Raising a lower bound a few operators at a time: 8 electrons in 7 orbitals of the triplet [CH2]O[S] with its C–H4 and C–H5 bonds stretched to 1.50 Å

The triplet CH₂OS (SMILES [CH2]O[S]), with its C–H4 and C–H5 bonds stretched from 1.08 to 1.50 Å. Its heavy atoms lie in the xy plane. We keep 8 electrons in 7 localized ROHF/6-31G* orbitals of the triplet, and freeze the other 24. Filled in the mean field: 1 = s(S), 2 = σ(C–H4), 3 = σ(C–H5). Half filled: 4 = pz(S), 5 = p(C). Empty: 6 = σ*(C–H4), 7 = σ*(C–H5).

Let a_p and b_p remove an up and a down electron from orbital p, and E_pq = a_p†a_q + b_p†b_q. Then H = Σ h_pq E_pq + ½ Σ (pq|rs) (E_pq E_rs − δ_qr E_ps) is defined by these rounded integrals, with h_pq = h_qp and (pq|rs) = (qp|rs) = (rs|pq). Any others are set to zero. That can drop small repulsion integrals, apart from their mean field, which we add to h. With that and the rounding, this H is only a model of the active space. Energies are in millihartree.
h11 = −2611, h22 = −2670, h33 = −2670, h44 = −2161, h55 = −2541, h66 = −2185, h77 = −2185, h12 = −7, h13 = −7, h15 = −57, h23 = −178, h24 = −33, h25 = −22, h26 = −339, h27 = −18, h34 = 33, h35 = −22, h36 = −18, h37 = −339, h46 = −11, h47 = 11, h56 = 22, h57 = 22, h67 = −25
(11|11) = 546, (11|22) = 153, (11|33) = 153, (11|44) = 470, (11|55) = 194, (11|66) = 156, (11|77) = 156, (22|22) = 572, (22|33) = 333, (22|44) = 168, (22|55) = 416, (22|66) = 549, (22|77) = 339, (33|33) = 572, (33|44) = 168, (33|55) = 416, (33|66) = 339, (33|77) = 549, (44|44) = 460, (44|55) = 209, (44|66) = 173, (44|77) = 173, (55|55) = 529, (55|66) = 416, (55|77) = 416, (66|66) = 568, (66|77) = 348, (77|77) = 568
(14|14) = 100, (23|23) = 16, (25|25) = 39, (26|26) = 156, (27|27) = 21, (35|35) = 39, (36|36) = 21, (37|37) = 156, (56|56) = 25, (57|57) = 25, (67|67) = 22
(11|15) = −14, (11|24) = 17, (11|26) = 15, (11|34) = −17, (11|37) = 15, (11|46) = −12, (11|47) = 12, (22|15) = 13, (22|23) = 22, (22|24) = −16, (22|26) = 21, (22|27) = −30, (22|36) = 41, (22|37) = 84, (22|46) = 18, (22|57) = −12, (33|15) = 13, (33|23) = 22, (33|26) = 84, (33|27) = 41, (33|34) = 16, (33|36) = −30, (33|37) = 21, (33|47) = −18, (33|56) = −12, (44|24) = 16, (44|26) = 18, (44|34) = −16, (44|37) = 18, (44|46) = −13, (44|47) = 13, (44|67) = −12, (55|15) = 18, (55|23) = 37, (55|25) = 22, (55|26) = 115, (55|35) = 22, (55|37) = 115, (55|67) = −31, (66|15) = 13, (66|23) = 15, (66|24) = −16, (66|27) = −30, (66|36) = 35, (66|37) = 91, (66|46) = 19, (66|57) = −11, (66|67) = −11, (77|15) = 13, (77|23) = 15, (77|26) = 91, (77|27) = 35, (77|34) = 16, (77|36) = −30, (77|47) = −19, (77|56) = −11, (77|67) = −11
(23|26) = 28, (23|37) = 28, (25|35) = 24, (25|56) = 26, (25|57) = 12, (26|27) = 11, (26|36) = −11, (26|37) = 37, (26|56) = −12, (26|67) = −25, (27|37) = −11, (27|67) = 11, (35|56) = 12, (35|57) = 26, (36|37) = 11, (36|67) = 11, (37|57) = −12, (37|67) = −25

E₀ is the lowest energy of this finite-basis H for 8 electrons with total spin 1. ⟨H⟩ is linear in the moments γ_pq = ⟨E_pq⟩ and Γ(pq|rs) = ⟨E_pq E_rs⟩ − δ_qr γ_ps, the spin-free one- and two-electron reduced density matrices (RDMs). As H is real, we can take the state to be real, with γ_pq = γ_qp and Γ(pq|rs) = Γ(rs|pq) = Γ(qp|sr). Minimizing ⟨H⟩ over all values of the moments that meet a chosen set of necessary conditions is a semidefinite program, and gives a lower bound (the variational 2-RDM method, or bootstrap).

Our operators are the excitations E_pq, the triplet excitations M_pq = √6 b_p†a_q, the singlet pairs S_pq = b_q a_p + b_p a_q, the triplet pairs T_pq = √6 a_q a_p, the hole pairs S† and T†, and c_p = √2 a_p and c†. The square roots only clear fractions. Averaging a state over all directions of its spin leaves γ and Γ unchanged, so we always do so, for trial states too. Then γ and Γ determine the averages of our operators' products. Normal ordering gives
⟨E_pq†E_rs⟩ = δ_pr γ_qs + Γ(qp|rs)
⟨M_pq†M_rs⟩ = 3δ_pr γ_qs − Γ(qp|rs) − 2Γ(qs|rp)
⟨S_pq†S_rs⟩ = Γ(pr|qs) + Γ(ps|qr)
⟨T_pq†T_rs⟩ = Γ(pr|qs) − Γ(ps|qr)
For holes, add 2δ_pq w_rs + 2δ_rs w_pq − δ_ps w_rq − δ_rq w_ps to each Γ(pq|rs), where w = δ − γ.

The N-representability conditions that we impose are:
- Sum rules, two for the number of electrons and one for the total spin: Σ γ_pp = 8, Σ_r Γ(pq|rr) = 7γ_pq and Σ Γ(pq|qp) = −20.
- Box bounds: 0 ≤ γ_pp ≤ 2, 0 ≤ Γ(pp|qq) ≤ 4, and any other γ is within ±1 and Γ within ±2.
- ⟨A†A⟩ ≥ 0 for each single operator A above.
- The square O†O has ⟨O†O⟩ ≥ 0 for every real combination O of the operators in a chosen basis, so that their moment matrix ⟨A†B⟩ is positive semidefinite. It has a block for each type of operator, and the constant 1 counts as type E. Complete blocks give the P (S, T), Q (S†, T†) and G (E, M) conditions.

This H is small enough to diagonalize, so we do that first. To make a trial state, we take the main kets of the exact lowest state, and optimize and round their amplitudes. This trial state, which we don't normalize, gives an upper bound. In its kets, pq creates the singlet pair a_p†b_q† + a_q†b_p†, pp creates a_p†b_p†, and a lone p creates a_p†.
ψ = 100|11 22 33 4 5⟩ − 16|11 22 77 4 5⟩ − 16|11 33 66 4 5⟩ − 7|11 22 57 3 4⟩ − 7|11 33 56 2 4⟩ + 3|11 22 37 4 5⟩ + 3|11 26 33 4 5⟩ − 2|11 22 56 3 4⟩ − 2|11 22 67 4 5⟩ + 2|11 22 77 3 4⟩ − 2|11 23 66 4 5⟩ − 2|11 23 77 4 5⟩ − 2|11 26 37 4 5⟩ − 2|11 33 57 2 4⟩ + 2|11 33 66 2 4⟩ − 2|11 33 67 4 5⟩ + 2|11 66 77 4 5⟩ − |11 22 66 4 5⟩ − |11 33 77 4 5⟩
Its energy is U ≈ −12754.542, and its correlation energy, counted from its first ket, is 60. The orbitals hold 2.00, 1.94, 1.94, 1.00, 1.00, 0.06 and 0.06 electrons. By the gap we mean U minus the lower bound, and by a gain or loss a rise or fall of the lower bound. We also solve with complete blocks beforehand, and use that bound and E₀ to judge our progress and decide when to stop.

We start with the operators that come nearest to annihilating ψ, those whose ⟨A†A⟩ in ψ is under 0.1 times its average over all states with this number and spin:
Block E: E12, E13, E14, E15, E16, E17, E24, E25, E26, E27, E34, E35, E36, E37, E45, E46, E47, E54, E56, E57, E66, E77
Block M: M11, M12, M13, M14, M15, M16, M17, M22, M24, M25, M27, M33, M34, M35, M36, M46, M47, M56, M57, M66, M77
Block S: all but S11, S12, S13, S14, S15, S22, S23, S24, S25, S33, S34 and S35
Block S†: all but S22†, S25†, S27†, S33†, S35†, S36†, S46†, S47†, S56†, S57†, S66†, S67† and S77†
Block T: T26, T27, T36, T37, T46, T47, T56, T57, T67
Block T†: all but T27†, T36†, T45†, T46†, T47†, T56†, T57† and T67†
Block c: c6, c7
Block c†: c1†, c2†, c3†
The bound is then −16164.

At each step we look for single operators or small groups that would rule out the current minimizer, and shortlist them, mainly by cheap estimates that use ψ. We try each candidate by solving again, and keep the one that raises the bound most per operator. Those that we show or work through are picked afterwards: the winner, and a sample that favours large gains and violations. Choices are made before rounding, and ties or very near ties are broken arbitrarily. Gains, losses and computed bounds follow from the rounded gaps, so a very small gain or loss shows as zero. Moments, matrix entries, weights and other diagnostics are each rounded from unrounded values, so they can disagree in the last digits, or show as zero when small. Numbers are computed in floating point unless they are called proved. Proved bounds are rounded outwards, and the windows between them come from the printed numbers, as do percentages. By the minimizer we mean the optimal moments, taken near their analytic centre if they aren't unique.

The dual solution is a certificate: it writes ⟨H⟩ as the bound plus nonnegative terms, such as weighted squares. A term's slack is its value in ψ, so the slacks add up to the gap and show where the bound, or ψ, falls short. In a tight certificate, an operator's square can therefore have a large weight only if the operator nearly annihilates ψ. A certificate's split into squares isn't unique, so squares that we quote in different places can come from different splits. In tables, O combines the new operators, and perhaps some already in the basis, so that its square has a negative average at the minimizer.

Step 1. The gap is 3409. We try 30 candidates, and show 6.
Terms with most slack, taking at most one from each block: 156(2 + Γ(26|26)) has 265; 156(2 + Γ(37|37)) has 265.
The off-diagonal moments that lower the minimizer's energy most, relative to ψ, are Γ(26|55) = −2 (−0.01 in ψ; coefficient 230 in ⟨H⟩, counting every term with this moment), Γ(37|55) = −2 (−0.01 in ψ; coefficient 230 in ⟨H⟩) and Γ(22|37) = −2 (−0.01 in ψ; coefficient 168 in ⟨H⟩).
add | O | ⟨O†O⟩ | in ψ | gain
E44 | E44 − 0.8 E25 − 0.8 E35 | −5.3 | 1.0 | 434
E55 | E55 + 0.8 E25 + 0.8 E35 | −5.4 | 1.0 | 434
S22 | S22 + S55 | −8.0 | 3.9 | 743
S22, S33 | S22 + S33 + S55 | −24 | 7.7 | 1471
S23 | S23 − 0.8 S66 − 0.8 S77 | −12 | 1.8 | 111
S33 | S33 + S55 | −8.0 | 3.9 | 743
We keep S22, which takes a singlet pair from σ(C–H4).

Step 2. The gap is 2666. We try 31 candidates, and show 9.
The minimizer has Γ(36|36) = −2 (−0.02 in ψ; coefficient 21 in ⟨H⟩), γ33 = 1.23, γ66 = 0.78 and Γ(36|63) = −0.57. For O = E36 + 0.9 E63,
⟨O†O⟩ = [γ66 + Γ(36|63)] + 0.81[γ33 + Γ(36|63)] + 1.8Γ(36|36) = 0.21 + 0.53 − 3.60 = −2.86, against 1.5 in ψ.
Adding E63 would constrain Γ(26|36), Γ(36|37) and Γ(36|36), whose box-bound terms have slack 43 + 43 + 42 = 128. It gains 108.
Other candidates:
add | O | ⟨O†O⟩ | in ψ | gain
E73 | E73 + 0.9 E26 + 0.9 E37 | −6.0 | 1.4 | 467
M53 | M35 − 0.9 M53 | −7.4 | 2.4 | 270
M55 | M55 − 0.8 M35 − 0.8 M36 | −14 | 3.0 | 173
M63 | M36 − 0.9 M63 | −8.3 | 4.5 | 77
S33 | S33 − 0.8 S37 + 0.8 S77 | −12 | 3.0 | 728
S35 | S35 + 0.7 S57 − 0.7 S77 | −11 | 0.8 | 314
S25†, S35†, S56† | S55† + 0.9 S25† + 0.8 S35† + 0.7 S56† | −27 | 0.4 | 388
S33† | S33† − S37† | −8.1 | 0.11 | 291
We keep S33, which takes a singlet pair from σ(C–H5).

Step 3. The gap is 1938. We try 30 candidates, and show 10.
(a) The minimizer has Γ(25|55) = −2 (0.00 in ψ; coefficient 44 in ⟨H⟩), Γ(35|55) = −2 (0.00 in ψ; coefficient 44 in ⟨H⟩), γ55 = 0.95, Γ(25|52) = −0.93, Γ(25|53) = 0.00, Γ(35|53) = −0.93 and Γ(55|55) = 0.14. For O = E55 + 0.9 E25 + 0.9 E35,
⟨O†O⟩ = [γ55 + Γ(55|55)] + 0.81[γ55 + Γ(25|52)] + 0.81[γ55 + Γ(35|53)] + 1.8Γ(25|55) + 1.8Γ(35|55) + 1.62Γ(25|53) = 1.09 + 0.02 + 0.02 − 3.60 − 3.60 + 0.00 = −6.07, against 1.1 in ψ.
Adding E55 would constrain Γ(26|55), Γ(37|55), Γ(25|55) and Γ(35|55), whose box-bound terms have slack 212 + 212 + 45 + 45 = 514. It gains 408.
(b) The minimizer has Γ(25|55) = −2 (0.00 in ψ; coefficient 44 in ⟨H⟩) and Γ(35|55) = −2 (0.00 in ψ; coefficient 44 in ⟨H⟩). For A = S55†, B = S25†, C = S35† and D = S56†,
⟨A†A⟩ = 4 − 4γ55 + 2Γ(55|55) = 0.50
⟨A†B⟩ = −2γ25 + 2Γ(25|55) = −5.06, ⟨B†B⟩ = 2 − γ22 − γ55 + Γ(22|55) + Γ(25|52) = 0
⟨A†C⟩ = −2γ35 + 2Γ(35|55) = −5.06, ⟨B†C⟩ = −γ23 + Γ(23|55) + Γ(25|53) = −0.66, ⟨C†C⟩ = 2 − γ33 − γ55 + Γ(33|55) + Γ(35|53) = 0
⟨A†D⟩ = −2γ56 + 2Γ(55|56) = −1.77, ⟨B†D⟩ = −γ26 + Γ(25|56) + Γ(26|55) = −3.58, ⟨C†D⟩ = −γ36 + Γ(35|56) + Γ(36|55) = −2.22, ⟨D†D⟩ = 2 − γ55 − γ66 + Γ(55|66) + Γ(56|65) = 0.53
So O = A + 0.9B + 0.8C + 0.7D has ⟨O†O⟩ = −27, against 0.4 in ψ.
Adding S25†, S35† and S56† would constrain Γ(26|55), Γ(25|56), Γ(35|56), Γ(25|55) and 4 more, whose box-bound terms have slack 212 + 98 + 48 + 45 + 91 = 494. They gain 366, and separately they gain 82, 82 and 15.
Gains from other candidates: E33 → 122; E44 → 375; E44, E55 and E73 → 1109; E53 → 177; E75 → 192; M55 → 169; S25 → 318; S35 → 318.
We keep E55, which counts the electrons in p(C). The new certificate has E55 in the square of E26 + E37 + 0.9 E55 + 0.22 E25 + …, with weight 59, and its cross terms with E55 supply 106 of the coefficient 230 of Γ(26|55) in ⟨H⟩.

Step 4. The gap is 1530. We try 30 candidates, and show 12.
(a) The minimizer has Γ(26|44) = 2 (−0.01 in ψ; coefficient 36 in ⟨H⟩), Γ(37|44) = 2 (−0.01 in ψ; coefficient 36 in ⟨H⟩), γ44 = 1.00, γ66 = 0.56, γ77 = 0.56, Γ(26|62) = −0.03, Γ(26|73) = 0.32, Γ(37|73) = −0.03 and Γ(44|44) = 0.00. For O = E44 − 0.7 E26 − 0.7 E37,
⟨O†O⟩ = [γ44 + Γ(44|44)] + 0.49[γ66 + Γ(26|62)] + 0.49[γ77 + Γ(37|73)] − 1.4Γ(26|44) − 1.4Γ(37|44) + 0.98Γ(26|73) = 1.00 + 0.26 + 0.26 − 2.80 − 2.80 + 0.31 = −3.77, against 1.1 in ψ.
Adding E44 would constrain Γ(26|44) and Γ(37|44), whose box-bound terms have slack 176 + 176 = 352. It gains 424.
(b) The minimizer has Γ(26|36) = 2 (0.04 in ψ; coefficient −22 in ⟨H⟩), γ33 = 1.44 and Γ(36|63) = −0.43. For O = E26 − 0.9 E63,
⟨O†O⟩ = [γ66 + Γ(26|62)] + 0.81[γ33 + Γ(36|63)] − 1.8Γ(26|36) = 0.53 + 0.82 − 3.60 = −2.25, against 1.5 in ψ.
Adding E63 would constrain Γ(26|36), whose box-bound term has slack 43. It gains 60.
(c) The minimizer has Γ(25|57) = −2 (−0.02 in ψ; coefficient 24 in ⟨H⟩) and γ27 = −0.47 (−0.02 in ψ; coefficient −36 in ⟨H⟩). For A = T25† and B = T57†,
⟨A†A⟩ = 6 − 3γ22 − 3γ55 + Γ(22|55) − Γ(25|52) = 0.54
⟨A†B⟩ = 3γ27 + Γ(25|57) − Γ(27|55) = −3.15, ⟨B†B⟩ = 6 − 3γ55 − 3γ77 + Γ(55|77) − Γ(57|75) = 1.58
So O = A + 0.8B has ⟨O†O⟩ = −3.5, against 1.9 in ψ.
Adding T57† would constrain Γ(35|57) and Γ(25|57), whose box-bound terms have slack 98 + 48 = 146. It gains 111.
Gains from other candidates: E44, E62 and E73 → 826; E52 → 184; E65 → 191; E75 → 191; M32 → 43; M55 → 108; M62 → 74; S35 → 230; T56† → 111.
We keep E44, which counts the electrons in pz(S). To see why E55 and E44 go together, note that E55|11 22 33 4 5⟩ = E44|11 22 33 4 5⟩. So this ket of ψ is annihilated by E55 − E44. Its square averages to 0.001 in ψ, against 1.0 for E55 alone. The new certificate has E44 in the square of E44 − 0.92 E26 − 0.92 E37 − 0.62 E55 + …, with weight 48.

Step 5. The gap is 1106. We try 30 candidates, and show 11.
Slack in each block or other part of the certificate, leaving out any that rounds to zero: box bounds 792, single operators 65, E 54, M 4, S 175, S† 1, T 7, T† 8.
Terms with most slack: 74(2 + Γ(26|37)) has 142; 52(2 + Γ(25|56)) has 98.
(a) The minimizer has Γ(26|56) = 2 (0.02 in ψ; coefficient −24 in ⟨H⟩), Γ(26|36) = 2 (0.04 in ψ; coefficient −22 in ⟨H⟩), γ22 = 1.47, γ66 = 0.53, Γ(26|62) = −0.02, Γ(36|63) = −0.16, Γ(36|65) = −0.08 and Γ(56|65) = −0.44. For O = E62 − 0.9 E56 − 0.8 E36,
⟨O†O⟩ = [γ22 + Γ(26|62)] + 0.81[γ66 + Γ(56|65)] + 0.64[γ66 + Γ(36|63)] − 1.8Γ(26|56) − 1.6Γ(26|36) + 1.44Γ(36|65) = 1.45 + 0.07 + 0.24 − 3.60 − 3.20 − 0.12 = −5.16, against 1.9 in ψ.
Adding E62 would constrain Γ(26|37), Γ(26|56) and Γ(26|36), whose box-bound terms have slack 142 + 48 + 43 = 233. It gains 277.
(b) The minimizer has Γ(37|57) = 2 (0.02 in ψ; coefficient −24 in ⟨H⟩), Γ(33|55) = 1.43, Γ(35|53) = −0.95 and Γ(77|77) = 0.34. For O = S35 − S77,
⟨O†O⟩ = [Γ(33|55) + Γ(35|53)] + 2Γ(77|77) − 4Γ(37|57) = 0.48 + 0.68 − 8.00 = −6.84, against 1.0 in ψ.
Adding S35 would constrain Γ(35|57), Γ(37|57) and Γ(35|56), whose box-bound terms have slack 98 + 48 + 48 = 194. It gains 228.
(c) The minimizer has γ33 = 1.47, γ77 = 0.53, Γ(33|77) = 0.08, Γ(37|73) = −0.02, Γ(55|77) = 0.52 and Γ(57|75) = −0.44. For O = M57 + 0.8 M73,
⟨O†O⟩ = [3γ77 − 2Γ(55|77) − Γ(57|75)] + 0.64[3γ33 − 2Γ(33|77) − Γ(37|73)] − 4.8Γ(37|57) = 0.99 + 2.73 − 9.60 = −5.88, against 3.7 in ψ.
Adding M73 would constrain Γ(22|37), Γ(37|57) and Γ(27|37), whose box-bound terms have slack 88 + 48 + 43 = 179. It gains 84.
Gains from other candidates: the constant → 166; E73 → 277; M23 → 36; M55 → 126; M55 and M73 → 294; M62 → 84; S25 → 228; S35†, S66† and S77† → 226.
We keep E62, which moves an electron from σ(C–H4) to σ*(C–H4).

Step 6. The gap is 829. We try 30 candidates, and show 14.
Terms with most slack: 52(2 + Γ(25|56)) has 98; 52(2 + Γ(35|57)) has 98; 44(2 + Γ(22|37)) has 88.
(a) The minimizer has Γ(37|57) = 2 (0.02 in ψ; coefficient −24 in ⟨H⟩), Γ(33|55) = 1.44, Γ(35|53) = −0.94 and Γ(77|77) = 0.35. For O = S35 − S77,
⟨O†O⟩ = [Γ(33|55) + Γ(35|53)] + 2Γ(77|77) − 4Γ(37|57) = 0.50 + 0.70 − 8.00 = −6.80, against 1.0 in ψ.
Adding S35 would constrain Γ(35|57), Γ(37|57) and Γ(35|56), whose box-bound terms have slack 98 + 48 + 48 = 194. It gains 228.
(b) The minimizer has γ33 = 1.50, γ77 = 0.52, Γ(33|77) = 0.08, Γ(37|73) = −0.02, Γ(55|77) = 0.48 and Γ(57|75) = −0.39. For O = M57 + 0.8 M73,
⟨O†O⟩ = [3γ77 − 2Γ(55|77) − Γ(57|75)] + 0.64[3γ33 − 2Γ(33|77) − Γ(37|73)] − 4.8Γ(37|57) = 0.99 + 2.79 − 9.60 = −5.82, against 3.7 in ψ.
Adding M73 would constrain Γ(22|37), Γ(37|57) and Γ(27|37), whose box-bound terms have slack 88 + 48 + 43 = 179. It gains 83.
(c) The minimizer has Γ(27|37) = 2 (0.04 in ψ; coefficient −22 in ⟨H⟩), γ22 = 1.50 and Γ(27|72) = −0.11. For O = E37 − 0.8 E72,
⟨O†O⟩ = [γ77 + Γ(37|73)] + 0.64[γ22 + Γ(27|72)] − 1.6Γ(27|37) = 0.50 + 0.89 − 3.20 = −1.81, against 1.2 in ψ.
Adding E72 would constrain Γ(27|37), whose box-bound term has slack 43. It gains 42.
Gains from other candidates: the constant → 168; E33, E65 and E75 → 474; E52 → 200; E53 → 198; E73 → 125; E75 → 197; M23 → 39; M55 → 121; M65 → 63; S23 → 68; T56† → 144.
We keep S35, which takes a singlet pair from σ(C–H5) and p(C).

Step 7. The gap is 601. We try 31 candidates, and show 13.
Slack by part: box bounds 358, single operators 15, E 65, M 5, S 144, S† 2, T 6, T† 6.
Terms with most slack: 52(2 + Γ(25|56)) has 98; 44(2 + Γ(22|37)) has 88; 41(2 + Γ(26|33)) has 81.
(a) The minimizer has Γ(25|56) = −2 (−0.11 in ψ; coefficient 52 in ⟨H⟩), γ22 = 1.52, γ26 = −0.56, γ66 = 0.44, Γ(25|52) = −0.84 and Γ(56|65) = −0.29. For O = E56 + 0.9 E52,
⟨O†O⟩ = [γ66 + Γ(56|65)] + 0.81[γ22 + Γ(25|52)] + 1.8[γ26 + Γ(25|56)] = 0.15 + 0.55 − 4.61 = −3.91, against 0.62 in ψ.
Adding E52 would constrain Γ(25|56) and Γ(25|57), whose box-bound terms have slack 98 + 48 = 146. It gains 178.
(b) The minimizer has Γ(26|55) = −0.58 (−0.01 in ψ; coefficient 230 in ⟨H⟩), Γ(22|55) = 1.40 and Γ(55|66) = 0.56. For O = S56 + 0.9 S25,
⟨O†O⟩ = [Γ(55|66) + Γ(56|65)] + 0.81[Γ(22|55) + Γ(25|52)] + 1.8[Γ(25|56) + Γ(26|55)] = 0.27 + 0.45 − 4.64 = −3.92, against 0.62 in ψ.
Adding S25 would constrain Γ(25|56) and Γ(25|57), whose box-bound terms have slack 98 + 48 = 146. It gains 157.
(c) The minimizer has Γ(25|25) = −0.86 (0.00 in ψ; coefficient 39 in ⟨H⟩) and Γ(25|57) = −2 (−0.02 in ψ; coefficient 24 in ⟨H⟩). For A = M52, B = M25 and C = M57,
⟨A†A⟩ = 3γ22 − 2Γ(22|55) − Γ(25|52) = 2.61
⟨A†B⟩ = −3Γ(25|25) = 2.59, ⟨B†B⟩ = 3γ55 − 2Γ(22|55) − Γ(25|52) = 1.15
⟨A†C⟩ = 3γ27 − Γ(25|57) − 2Γ(27|55) = 2.01, ⟨B†C⟩ = −3Γ(25|75) = 0.22, ⟨C†C⟩ = 3γ77 − 2Γ(55|77) − Γ(57|75) = 0.46
So O = A − 0.9B − 0.9C has ⟨O†O⟩ = −4.0, against 3.0 in ψ.
Adding M52 would constrain Γ(25|56) and Γ(25|57), whose box-bound terms have slack 98 + 48 = 146. It gains 30.
Gains from other candidates: E11 → 44; E75 → 49; M37, M55 and M72 → 95; M55 → 54; M73 → 34; S23 → 56; S33† → 37; S77† → 62; T57† → 53; c5†, c6† and c7† → 5.
We keep E52, which moves an electron from σ(C–H4) to p(C). The new certificate has E52 in the square of E52 + 0.86 E56 + 0.55 E25 + 0.53 E35 + …, with weight 30, and its cross terms with E52 supply all of the coefficient 52 of Γ(25|56) in ⟨H⟩.

Step 8. The gap is 423. We try 29 candidates, and show 12.
Slack by part: box bounds 192, single operators 15, E 76, M 5, S 124, S† 2, T 4, T† 5.
Terms with most slack: 44(2 + Γ(22|37)) has 88; 30(2 + Γ(26|33)) has 61; the square of S77 + 0.71 S33 − 0.53 S37 + 0.36 S27 + … with weight 48 has 59.
(a) The minimizer has Γ(27|37) = 2 (0.04 in ψ; coefficient −22 in ⟨H⟩), γ33 = 1.55, γ77 = 0.51, Γ(22|77) = 0.46, Γ(27|72) = −0.30, Γ(33|77) = 0.14 and Γ(37|73) = −0.06. For O = M27 + 0.7 M73,
⟨O†O⟩ = [3γ77 − 2Γ(22|77) − Γ(27|72)] + 0.49[3γ33 − 2Γ(33|77) − Γ(37|73)] − 4.2Γ(27|37) = 0.91 + 2.17 − 8.40 = −5.32, against 2.7 in ψ.
Adding M73 would constrain Γ(22|37) and Γ(27|37), whose box-bound terms have slack 88 + 43 = 131. It gains 34.
(b) The minimizer has Γ(37|44) = 0.34 (−0.01 in ψ; coefficient 36 in ⟨H⟩) and γ37 = −0.28 (−0.01 in ψ; coefficient −678 in ⟨H⟩). For A = E37, B = E44, C = E62 and D = 1,
⟨A†A⟩ = γ77 + Γ(37|73) = 0.44
⟨A†B⟩ = Γ(37|44) = 0.34, ⟨B†B⟩ = γ44 + Γ(44|44) = 1.00
⟨A†C⟩ = Γ(26|37) = −0.48, ⟨B†C⟩ = Γ(26|44) = −0.16, ⟨C†C⟩ = γ22 + Γ(26|62) = 1.53
⟨A†D⟩ = γ37 = −0.28, ⟨B†D⟩ = γ44 = 1.00, ⟨C†D⟩ = γ26 = −0.51, ⟨D†D⟩ = 1
So O = A − 0.9B + 0.4C + 1.1D has ⟨O†O⟩ = −1.2, against 0.34 in ψ.
Adding the constant gains 124.
(c) The minimizer has γ22 = 1.55, Γ(22|33) = 3.09, Γ(23|32) = −1.55 and Γ(77|77) = 0.29. For O = S23† − 0.8 S77†,
⟨O†O⟩ = [2 − γ22 − γ33 + Γ(22|33) + Γ(23|32)] + 0.64[4 − 4γ77 + 2Γ(77|77)] − 3.2Γ(27|37) = 0.44 + 1.63 − 6.40 = −4.33, against 2.4 in ψ.
Adding S77† would constrain Γ(27|37), whose box-bound term has slack 43. It gains 54.
Gains from other candidates: E11 → 48; E22 → 110; E72 → 37; E73 → 64; M32 → 29; S23 → 55; S66† → 14; T36† → 15; T56† and T57† → 35.
We keep the constant.

If a square averages to −v at the minimizer, forcing it up to zero should raise the bound by about kv²/2, where k is its stiffness. A new operator often gains more than that, since it allows other squares too. One extra solve gives the stiffness of every square: 1/k = gᵀ(∇²Φ)⁻¹g, where g is the gradient of that average with respect to the independent moments, and Φ = −μ Σ log det is the interior-point solver's barrier, summed over the blocks and scalar inequalities, at the central path's point with μ = gap/200. These estimates can be a poor guide, so we leave them out at steps where box bounds account for much of the gap.

Step 9. The gap is 299.4. We try 30 candidates, and show 6.
Terms with most slack: the square of S77 − 0.9 S37 + 0.78 S33 + 0.38 S27 + … with weight 43 has 68; the square of E37 − 0.66 E44 + 0.54 E26 + 1.14 + … with weight 77 has 54.
Off the diagonal, the energy is lowered most by Γ(22|37) = −1.55 (−0.01 in ψ; coefficient 168 in ⟨H⟩), Γ(26|33) = −0.77 (−0.01 in ψ; coefficient 168 in ⟨H⟩), Γ(26|55) = −0.45 (−0.01 in ψ; coefficient 230 in ⟨H⟩) and γ23 = 0.24 (0.01 in ψ; coefficient −356 in ⟨H⟩).
add | lowest eigenvector of the enlarged matrix | eigenvalue −v | eigenvector's square in ψ | k | kv²/2 | gain
E22 | 0.6 E22 + 0.5 E37 − 0.3 E44 + 0.2 E36 + … | −0.92 | 0.34 | 62 | 26 | 104.2
E33 | 0.5 E33 + 0.4 E26 − 0.3 E56 − 0.4 + … | −0.47 | 0.19 | 60 | 6.6 | 95.2
E73 | 0.7 E27 − 0.6 E73 − 0.2 E37 − 0.2 E26 + … | −1.5 | 0.55 | 130 | 146 | 64.7
M73 | 0.8 M27 + 0.6 M73 + 0.1 M77 − 0.09 M34 + … | −3.9 | 1.9 | 6.5 | 49 | 35.9
S23 | 0.7 S77 − 0.6 S23 − 0.3 S27 + 0.2 S33 + … | −3.8 | 0.78 | 4.5 | 32 | 56.2
S77† | 0.8 S23† − 0.6 S77† + 0.2 S37† + 0.1 S55† + … | −2.7 | 1.3 | 53 | 193 | 48.6
We keep E22, which counts the electrons in σ(C–H4). The sum E22 + E66 counts the electrons in σ(C–H4) and σ*(C–H4) together, and that number fluctuates much less than its parts: its variance is 0.0056 in ψ, against 0.11 for E22 alone. The new certificate has E22 in the square of E22 + 0.69 E66 + 0.28 E37 − 2.52 + …, with weight 171, and its cross terms with E22 supply 96 of the coefficient 168 of Γ(22|37) in ⟨H⟩.

Step 10. The gap is 195.2. We try 25 candidates, and show 8.
Slack by part: box bounds 43, single operators 4, E 51, M 4, S 81, S† 2, T 6, T† 4.
Terms with most slack: 22(2 − Γ(27|37)) has 43; the square of S77 + 0.56 S33 + 0.39 S27 + 0.34 S55 + … with weight 61 has 40; the square of E37 + 0.73 E26 − 0.73 E56 − 0.54 E52 + … with weight 44 has 24.
(a) The minimizer has Γ(27|37) = 2 (0.04 in ψ; coefficient −22 in ⟨H⟩), Γ(22|33) = 3.45, Γ(23|32) = −1.79 and Γ(77|77) = 0.25. For O = S77 − 0.9 S23,
⟨O†O⟩ = 2Γ(77|77) + 0.81[Γ(22|33) + Γ(23|32)] − 3.6Γ(27|37) = 0.50 + 1.34 − 7.20 = −5.36, against 1.5 in ψ.
Adding S23 would give the enlarged matrix the lowest eigenvalue −3.3, whose eigenvector's square has stiffness 11, which suggests a gain of 60. It gains 46.3.
(b) The minimizer has γ33 = 1.79, γ77 = 0.27, Γ(27|72) = −0.20 and Γ(37|73) = −0.06. For O = E27 − 0.7 E73,
⟨O†O⟩ = [γ77 + Γ(27|72)] + 0.49[γ33 + Γ(37|73)] − 1.4Γ(27|37) = 0.07 + 0.85 − 2.80 = −1.88, against 0.90 in ψ.
Adding E73 would give eigenvalue −1.4 and stiffness 230, so we expect 225, except that a gain can't exceed the gap. It gains 66.9.
(c) The minimizer has γ22 = 1.87, Γ(22|77) = 0.35 and Γ(33|77) = 0.12. For O = M37 + 0.7 M72,
⟨O†O⟩ = [3γ77 − 2Γ(33|77) − Γ(37|73)] + 0.49[3γ22 − 2Γ(22|77) − Γ(27|72)] − 4.2Γ(27|37) = 0.63 + 2.50 − 8.40 = −5.27, against 2.8 in ψ.
Adding M37 and M72 would give eigenvalue −3.8 and stiffness 5.8, so we expect 42. They gain 34.6, and separately they gain 1.5 and 0.0.
Gains from other candidates: E11 → 17.3; E72 → 38.0; M73 → 38.0; M75 → 4.5; S77† → 42.6.
We keep E73, which moves an electron from σ(C–H5) to σ*(C–H5). Note that E37|11 22 77 4 5⟩ = E73|11 22 33 4 5⟩. These kets have amplitudes −16 and 100 in ψ, so they cancel in E37 + 0.16 E73. Its square averages to 0.0055 in ψ, against 0.053 for E37 alone. The new certificate has E73 in the square of E37 + 0.64 E26 − 0.41 E27 + 0.34 E73 − 1.61 + …, with weight 79, and its cross terms with E73 supply all of the coefficient −22 of Γ(27|37) in ⟨H⟩.

Step 11. The gap is 128.3. We try 31 candidates, and show 8.
Slack by part: single operators 4, E 41, M 4, S 68, S† 1, T 6, T† 4.
Terms with most slack: the square of S77 + 0.61 S33 + 0.59 S66 + 0.59 S27 + … with weight 30 has 29; the square of E56 + 0.86 E52 + 0.65 E35 + 0.54 E25 + … with weight 31 has 21.
(a) The minimizer has γ77 = 0.21 (0.06 in ψ) and γ23 = 0.14 (0.01 in ψ; coefficient −356 in ⟨H⟩). For A = T37† and B = T27†,
⟨A†A⟩ = 6 − 3γ33 − 3γ77 + Γ(33|77) − Γ(37|73) = 0.00
⟨A†B⟩ = −3γ23 + Γ(23|77) − Γ(27|73) = −0.50, ⟨B†B⟩ = 6 − 3γ22 − 3γ77 + Γ(22|77) − Γ(27|72) = 0.20
So O = A + 0.8B has ⟨O†O⟩ = −0.67, against 0.12 in ψ.
Adding T27† would give eigenvalue −0.46 and stiffness 29, so we expect 3.1. It gains 6.9.
(b) The minimizer has Γ(25|57) = −0.70 (−0.02 in ψ; coefficient 24 in ⟨H⟩) and Γ(35|56) = −0.58 (−0.02 in ψ; coefficient 24 in ⟨H⟩). For A = M27, B = M36 and C = M55,
⟨A†A⟩ = 3γ77 − 2Γ(22|77) − Γ(27|72) = 0.22
⟨A†B⟩ = −2Γ(23|67) − Γ(27|63) = −0.01, ⟨B†B⟩ = 3γ66 − 2Γ(33|66) − Γ(36|63) = 0.26
⟨A†C⟩ = −2Γ(25|57) − Γ(27|55) = 1.35, ⟨B†C⟩ = −2Γ(35|56) − Γ(36|55) = 1.15, ⟨C†C⟩ = 3γ55 − 3Γ(55|55) = 2.53
So O = A + 0.8B − 0.7C has ⟨O†O⟩ = −1.6, against 1.3 in ψ.
Adding M55 would give eigenvalue −0.85 and stiffness 17, so we expect 6.1. It gains 13.3.
(c) The minimizer has Γ(25|56) = −0.66 (−0.11 in ψ; coefficient 52 in ⟨H⟩), Γ(35|56) = −0.58 (−0.02 in ψ; coefficient 24 in ⟨H⟩), γ55 = 0.93, Γ(25|52) = −0.91, Γ(25|53) = −0.01, Γ(35|53) = −0.91 and Γ(56|65) = 0.21. For O = E25 + 0.9 E35 + 0.7 E65,
⟨O†O⟩ = [γ55 + Γ(25|52)] + 0.81[γ55 + Γ(35|53)] + 0.49[γ55 + Γ(56|65)] + 1.8Γ(25|53) + 1.4Γ(25|56) + 1.26Γ(35|56) = 0.02 + 0.02 + 0.56 − 0.02 − 0.92 − 0.73 = −1.07, against 0.36 in ψ.
Adding E65 would give eigenvalue −0.56 and stiffness 63, so we expect 10. It gains 23.3.
Gains from other candidates: E53 → 14.1; M32 → 4.4; S25 → 21.0; T25 → 3.5; T56† → 4.6.
We keep E65, which moves an electron from p(C) to σ*(C–H4).

Step 12. The gap is 105.0. We try 28 candidates, and show 12.
(a) The minimizer has γ77 = 0.19 (0.06 in ψ) and γ23 = 0.12 (0.01 in ψ; coefficient −356 in ⟨H⟩). For A = T27† and B = T37†,
⟨A†A⟩ = 6 − 3γ22 − 3γ77 + Γ(22|77) − Γ(27|72) = 0.01
⟨A†B⟩ = −3γ23 + Γ(23|77) − Γ(27|73) = −0.38, ⟨B†B⟩ = 6 − 3γ33 − 3γ77 + Γ(33|77) − Γ(37|73) = 0.00
So O = A + B has ⟨O†O⟩ = −0.75, against 0.18 in ψ.
Adding T27† would give eigenvalue −0.45 and stiffness 28, so we expect 2.8. It gains 6.4.
(b) The minimizer has Γ(35|35) = −0.54 (0.00 in ψ; coefficient 39 in ⟨H⟩), γ33 = 1.82, γ55 = 1.03 and Γ(35|53) = −1.00. For O = E35 + 0.5 E53,
⟨O†O⟩ = [γ55 + Γ(35|53)] + 0.25[γ33 + Γ(35|53)] + Γ(35|35) = 0.03 + 0.21 − 0.54 = −0.30, against 0.28 in ψ.
Adding E53 would give eigenvalue −0.37 and stiffness 120, so we expect 8.2. It gains 14.7.
(c) The minimizer has Γ(25|57) = −0.65 (−0.02 in ψ; coefficient 24 in ⟨H⟩), Γ(35|57) = −0.53 (−0.11 in ψ; coefficient 52 in ⟨H⟩), Γ(25|52) = −0.95, Γ(25|53) = 0.00 and Γ(57|75) = 0.14. For O = E25 + 0.9 E35 + 0.7 E75,
⟨O†O⟩ = [γ55 + Γ(25|52)] + 0.81[γ55 + Γ(35|53)] + 0.49[γ55 + Γ(57|75)] + 1.8Γ(25|53) + 1.4Γ(25|57) + 1.26Γ(35|57) = 0.08 + 0.02 + 0.57 + 0.00 − 0.91 − 0.67 = −0.91, against 0.38 in ψ.
Adding E75 would give eigenvalue −0.44 and stiffness 84, so we expect 8.1. It gains 15.7.
Gains from other candidates: M32 → 2.1; M53 → 7.6; M55 → 5.6; M67 → 1.6; M76 → 3.5; S25 → 8.9; S33† → 9.5; T27†, T36† and T67† → 10.7; T57† → 3.0.
We keep E75, which moves an electron from p(C) to σ*(C–H5).

Step 13. The gap is 89.3. We try 27 candidates, and show 10.
Slack by part: single operators 5, E 31, M 4, S 40, S† 1, T 4, T† 4.
Off the diagonal, the energy is lowered most by γ23 = 0.12 (0.01 in ψ; coefficient −356 in ⟨H⟩), Γ(27|33) = −0.50 (−0.04 in ψ; coefficient 82 in ⟨H⟩) and Γ(37|55) = −0.15 (−0.01 in ψ; coefficient 230 in ⟨H⟩).
add | eigenvector | −v | in ψ | k | kv²/2 | gain
E11 | 0.5 E26 − 0.4 E11 + 0.4 E22 + 0.3 + … | −0.061 | 0.057 | 350 | 0.7 | 16.6
E53 | 0.8 E35 + 0.5 E53 + 0.2 E57 + 0.09 E75 + … | −0.41 | 0.25 | 100 | 8.4 | 12.3
M23 | 0.8 M23 + 0.5 M33 + 0.3 M22 − 0.2 M14 + … | −0.35 | 0.13 | 0.32 | <0.1 | 1.9
M23, M32 | 0.7 M32 + 0.7 M23 + 0.2 M22 + 0.2 M33 + … | −2.1 | 0.15 | 1.2 | 2.6 | 4.0
M53 | 0.8 M35 − 0.5 M53 + 0.3 M25 + 0.1 M57 + … | −1.0 | 0.73 | 10 | 5.0 | 6.7
S23 | 0.6 S66 + 0.5 S77 − 0.4 S23 − 0.3 S37 + … | −0.41 | 0.25 | 10 | 0.8 | 7.7
S25 | 0.6 S56 + 0.5 S57 + 0.4 S25 − 0.3 S66 + … | −0.18 | 0.13 | 53 | 0.9 | 2.9
S33† | 0.8 S33† + 0.6 S55† − 0.07 S37† + 0.04 S15† + … | −1.2 | 0.06 | 15 | 11 | 13.0
T27† | 0.7 T27† + 0.6 T37† + 0.4 T26† − 0.1 T23† + … | −0.45 | 0.081 | 8.0 | 0.8 | 7.2
T36† | 0.7 T36† + 0.5 T26† + 0.5 T37† − 0.09 T23† + … | −0.43 | 0.072 | 10 | 0.9 | 8.5
We keep E11, which counts the electrons in s(S).

Step 14. The gap is 72.7. We try 29 candidates, and show 7.
Terms with most slack: the square of S77 + 0.96 S27 + 0.94 S55 + 0.88 S36 + … with weight 17 has 22; the square of E22 + 0.77 E66 + 0.61 E11 − 4.25 + … with weight 144 has 9.
add | eigenvector | −v | in ψ | k | kv²/2 | gain
E32 | 0.7 E32 + 0.5 E26 + 0.4 E25 + 0.1 E37 + … | −0.27 | 0.050 | 8.3 | 0.3 | 6.9
E53 | 0.9 E35 + 0.4 E53 + 0.3 E57 + 0.1 E75 + … | −0.24 | 0.17 | 110 | 3.2 | 5.1
E67 | 0.8 E67 − 0.4 E44 + 0.3 E22 − 0.1 E36 + … | −0.14 | 0.060 | 280 | 2.7 | 5.1
E76 | 0.7 E76 − 0.4 E44 + 0.3 E22 + 0.2 E66 + … | −0.14 | 0.038 | 320 | 3.1 | 5.6
M23, M32 | 0.7 M32 + 0.6 M23 − 0.2 M25 + 0.2 M22 + … | −1.5 | 0.14 | 1.1 | 1.2 | 3.0
S33† | 0.7 S33† + 0.7 S55† + 0.07 S23† − 0.05 S24† + … | −0.70 | 0.056 | 3.5 | 0.9 | 3.7
T27† | 0.7 T27† + 0.6 T37† + 0.4 T26† + 0.1 T35† + … | −0.30 | 0.077 | 29 | 1.3 | 3.3
We keep E32, which moves an electron from σ(C–H4) to σ(C–H5). Since E32 puts an electron into the nearly full σ(C–H5), it nearly annihilates ψ, and its square averages to only 0.061 there. The new certificate has E32 in the square of E37 − 0.81 E44 + 0.62 E26 + 0.46 E32 + 2.08 + …, with weight 59, and its cross terms with E32 supply 33 of the coefficient 56 of Γ(23|26) in ⟨H⟩.

Step 15. The gap is 65.8. We try 25 candidates, and show 9.
Off the diagonal, the energy is lowered most by γ23 = 0.11 (0.01 in ψ; coefficient −356 in ⟨H⟩), Γ(27|33) = −0.39 (−0.04 in ψ; coefficient 82 in ⟨H⟩), Γ(26|26) = −0.47 (−0.30 in ψ; coefficient 156 in ⟨H⟩) and Γ(22|36) = −0.33 (−0.04 in ψ; coefficient 82 in ⟨H⟩).
add | eigenvector | −v | in ψ | k | kv²/2 | gain
E23 | 0.7 E23 − 0.4 E36 + 0.4 E37 + 0.3 E26 + … | −0.13 | 0.072 | 11 | 0.1 | 7.6
E63 | 0.7 E26 − 0.5 E37 − 0.3 E36 − 0.2 E63 + … | −0.057 | 0.071 | 110 | 0.2 | 4.8
E76 | 0.7 E76 − 0.4 E44 + 0.3 E22 − 0.2 E26 + … | −0.13 | 0.044 | 310 | 2.6 | 4.9
M32 | 0.7 M32 + 0.7 M22 − 0.1 M33 − 0.1 M27 + … | −0.50 | 0.10 | 20 | 2.5 | 5.4
S25 | 0.7 S56 + 0.3 S25 − 0.3 S66 + 0.3 S57 + … | −0.12 | 0.083 | 39 | 0.3 | 2.1
S33† | 0.7 S33† + 0.7 S55† + 0.2 S23† − 0.04 S26† + … | −0.62 | 0.051 | 11 | 2.1 | 3.7
T25 | 0.7 T56 − 0.7 T57 − 0.1 T26 + 0.1 T25 + … | −0.028 | 0.076 | 1100 | 0.4 | 0.7
T36† | 0.7 T26† + 0.7 T36† + 0.3 T37† − 0.1 T23† + … | −0.23 | 0.074 | 67 | 1.8 | 3.7
T67† | 0.7 T26† − 0.7 T37† + 0.1 T67† − 0.09 T25† + … | −0.081 | 0.085 | 130 | 0.4 | 1.1
We keep E23, which moves an electron from σ(C–H5) to σ(C–H4). Since E23 puts an electron into the nearly full σ(C–H4), it nearly annihilates ψ, and its square averages to only 0.061 there. The new certificate has E23 in the square of E22 + 0.93 E66 − 0.42 E23 − 4.85 + …, with weight 97.

Step 16. The gap is 58.2. We try 25 candidates, and show 8.
Slack by part: E 25, M 2, S 24, T 5, T† 2.
add | eigenvector | −v | in ψ | k | kv²/2 | gain
E53 | 0.8 E35 + 0.4 E53 + 0.3 E57 + 0.2 E56 + … | −0.20 | 0.15 | 170 | 3.4 | 8.0
M53 | 0.8 M35 + 0.4 M25 − 0.4 M53 + 0.1 M57 + … | −0.46 | 0.44 | 18 | 1.9 | 3.7
S25 | 0.8 S56 + 0.4 S57 + 0.3 S25 − 0.2 S66 + … | −0.11 | 0.074 | 340 | 2.1 | 2.3
S22† | 0.6 S44† + 0.6 S22† + 0.4 S37† + 0.3 S55† + … | −0.12 | 0.033 | 4.7 | <0.1 | 0.8
S33† | 0.7 S33† + 0.7 S55† + 0.1 S23† + 0.08 S26† + … | −0.66 | 0.052 | 24 | 5.2 | 5.3
T25 | 0.7 T56 − 0.7 T57 − 0.1 T26 + 0.08 T25 + … | −0.017 | 0.069 | 1500 | 0.2 | 0.4
T35 | 0.7 T56 − 0.7 T57 − 0.07 T35 − 0.07 T37 + … | −0.014 | 0.070 | 1700 | 0.2 | 0.4
T67† | 0.7 T26† − 0.7 T37† + 0.1 T23† + 0.09 T67† + … | −0.049 | 0.051 | 140 | 0.2 | 1.0
We keep E53, which moves an electron from σ(C–H5) to p(C).

Steps 17 to 22, showing only what we keep:
step | gap | add | O | ⟨O†O⟩ | in ψ | gain
17 | 50.2 | E67 | E44 − E67 − 0.5 E22 | −0.094 | 0.076 | 5.7
18 | 44.5 | E63 | E37 − 0.4 E26 + 0.2 E73 + 0.1 E63 | −0.021 | 0.020 | 4.6
19 | 39.9 | E72 | E37 − 0.7 E27 − 0.5 E36 − 0.2 E72 + 0.2 E73 | −0.040 | 0.072 | 5.0
20 | 34.9 | E76 | E24 + 0.8 E55 − 0.7 E76 − 0.3 E22 − 0.2 E66 | −0.040 | 0.093 | 3.0
21 | 31.9 | M26, M37, M62, M73 | M26 + M37 − 0.3 M62 − 0.3 M73 | −0.63 | 0.30 | 6.2
22 | 25.66 | M55 | M26 + 0.3 M37 − 0.2 M55 − 0.2 M62 | −0.057 | 0.072 | 3.21

With 25 operators added, the bound is −12776.99 and the gap is 22.45. We stop here to keep the program small.

To judge what completing one block would gain, we can add up kv²/2 over the negative eigenvectors that it would have at the last minimizer:
block | lowest eigenvalue | Σ kv²/2 | gain
E | −0.029 | 0.08 | 0.71
M | −0.10 | 1.2 | 4.10
S | −0.059 | 0.05 | 0.82
S† | −0.44 | 4.9 | 8.86
T | −0.030 | 0.06 | 0.09
T† | −0.059 | 0.83 | 1.23
Completing every block, which gives all of P, Q and G, would leave a gap of 10.59. Adding the T1 and T2 conditions as well, ⟨O†O + OO†⟩ ≥ 0 for every cubic O, would leave 2.007.

To see which of the first 18 choices still matter, we take each out of the final basis in turn:
operators | gain when added | loss if removed now
S22 | 743 | 4.98
S33 | 728 | 5.11
E55 | 408 | 62.9
E44 | 424 | 203.8
E62 | 277 | 21.2
S35 | 228 | 0.10
E52 | 178 | 7.5
1 | 124 | 41.6
E22 | 104.2 | 92.5
E73 | 66.9 | 20.8
E65 | 23.3 | 4.45
E75 | 15.7 | 3.85
E11 | 16.6 | 10.0
E32 | 6.9 | 19.1
E23 | 7.6 | 19.0
E53 | 8.0 | 7.21
E67 | 5.7 | 4.84
E63 | 4.6 | 3.27

The sum-of-squares certificate for the conditions that we chose, rounded to rational numbers and verified in exact arithmetic, proves E₀ ≥ −12777.00. These are some of its main squares:
weight | operator | slack
324 | E44 + 0.77 E11 + 0.47 E66 − 3.9 + … | 0.5
230 | E22 + 0.99 E66 + 0.37 E55 − 2.69 + … | 0.8
202 | E26 + 0.24 E55 + 0.23 E37 + 0.2 E62 + … | 1.6
186 | E37 + 0.2 E55 + 0.19 E73 + 0.13 E23 + … | 1.3
55 | M26 + 0.37 M66 + 0.25 M37 − 0.18 M62 + … | 1.1
50 | M37 + 0.37 M77 − 0.18 M73 + 0.11 M22 + … | 1.0
The sum E22 + E66 counts the electrons in σ(C–H4) and σ*(C–H4) together, and that number fluctuates much less than its parts: its variance is 0.0056 in ψ, against 0.11 for E66 alone.

With the trial state, we have proved −12777.00 ≤ E₀ ≤ −12754.54, a window of 22.46, or 37% of ψ's correlation energy. Our earlier diagonalization gave E₀ ≈ −12756.05, so the lower bound is off by 20.95 and the upper by 1.51.